Levels of the one-dimensional well (1 + 2x)e^(−x²), from integrals of the potential

On the whole line, H = −d²/dx² − g v(x), with v = (1 + 2x)e^(−x²). Write its levels as −κ², with κ₁ > κ₂ > …. Bound κ₁ for g = 0.4, 1.5, 3.4, 6, 12 and 30, using only integrals of v and its derivatives. Relative errors are in brackets.

Bounds are rounded outwards (lower ones down, upper ones up). Percentages come from the printed numbers.

The Faddeev–Zakharov trace identities say that Σκ = I₁ + m₀, Σκ³ = I₃ − 3m₂, Σκ⁵ = I₅ + 5m₄ and Σκ⁷ = I₇ − 7m₆. The I are the Korteweg–de Vries integrals below, and mₙ = −∫₀^∞ kⁿ ln|t(k)| dk/π, where t is the transmission amplitude. Since |t| ≤ 1, the mₙ are moments of a positive measure, and dropping them gives bounds that alternate in direction.

Here v′ = (2 − 2x − 4x²)e^(−x²) and v″ = (−2 − 12x + 4x² + 8x³)e^(−x²). Over the whole line, and enclosed in interval arithmetic,
∫v = √π ≈ 1.772454
∫v² = √2 √π ≈ 2.506628
∫v³ = √3 √π ≈ 3.069980
∫v⁴ = 19√π/8 ≈ 4.209578
∫v′² = 2√2 √π ≈ 5.013257
∫vv′² = 10√3 √π/9 ≈ 3.41108903
∫v″² = 9√2 √π ≈ 22.5596545

I₁ = (1/4)∫gv ≈ 0.4431135g
I₃ = (3/16)∫g²v² ≈ 0.4699928g²
I₅ = (5/32)∫(g³v³ − g²v′²/2) ≈ 0.4796844g³ − 0.3916607g²
I₇ = (35/256)∫(g⁴v⁴ − 2g³vv′² + g²v″²/5) ≈ 0.5755282g⁴ − 0.9327197g³ + 0.6168656g²

For g ≤ 3.4 there is exactly one level: I₁ > 0 requires one, a wall at x = 0.7 removes at most one, and a validated node count finds none on either side of it. So κ₁ lies above I₁ and I₅^(1/5) (if I₅ > 0), and below I₃^(1/3) and I₇^(1/7). Cauchy–Schwarz does better: m₂² ≤ m₀m₄ raises the lower bound, and m₄² ≤ m₂m₆ lowers the upper one. Errors are measured from the middle of the node count's interval.
- g = 0.4: the four integrals are about 0.177245, 0.0751988, −0.0319659 and 0.0537380. So κ₁ is above 0.177 (46%), and below 0.423 (28%) and 0.659 (99.8%). Cauchy–Schwarz leaves 0.240 (27%) to 0.371 (12%), and node counting gives 0.3298 < κ₁ < 0.3299.
- g = 1.5: the four integrals are about 0.664670, 1.05748, 0.737698 and 1.15363. So κ₁ is above 0.664 (32%) and 0.940 (3.7%), and below 1.019 (4.4%) and 1.021 (4.6%). Cauchy–Schwarz leaves 0.956 (2.0%) to 0.9836 (0.81%), and node counting gives 0.97566 < κ₁ < 0.97567.
- g = 3.4: the four integrals are about 1.50659, 5.43312, 14.3259 and 47.3813. So κ₁ is above 1.50 (13%) and 1.703 (1.1%), and below 1.758 (2.1%) and 1.736 (0.83%). Cauchy–Schwarz leaves 1.7133 (0.49%) to 1.7238 (0.12%), and node counting gives 1.72166 < κ₁ < 1.72167.

With any number of levels, κ₁³ ≤ I₃, κ₁⁷ ≤ I₇ and κ₁² ≥ I₅/I₃. If κ₁³ has to exceed I₃/2, then κ₁⁵ + (I₃ − κ₁³)^(5/3) ≥ I₅ is stronger.
- g = 6: the four integrals are about 2.65868, 16.9197, 89.5120 and 566.624. So κ₁ is below 2.57 (4.2%) and 2.4736 (0.27%), and above 2.30 (6.8%) and 2.429 (1.5%). As I₁ exceeds the best upper bound, there are at least two levels. Node counting gives 2.46688 < κ₁ < 2.46689, and numerically κ ≈ 2.467 and 0.9590, whose cubes make up 94% of I₃.
- g = 12: the four integrals are about 5.31736, 67.6790, 772.496 and 10411.2. So κ₁ is below 4.08 (9.5%) and 3.750 (0.67%), and above 3.37 (9.5%) and 3.62 (2.8%). As I₁ exceeds the best upper bound, there are at least two levels. Node counting gives 3.7251 < κ₁ < 3.7252, and numerically κ ≈ 3.725, 2.334 and 0.3959, whose cubes make up 95% of I₃.
- g = 30: the four integrals are about 13.2934, 422.994, 12599.0 and 441550. So κ₁ is below 7.51 (21%) and 6.41 (2.9%), and above 5.45 (13%). As I₁ exceeds twice the best upper bound, there are at least three levels. Node counting gives 6.231 < κ₁ < 6.232, and numerically κ ≈ 6.232, 4.914, 3.439 and 1.614, whose cubes make up 96% of I₃.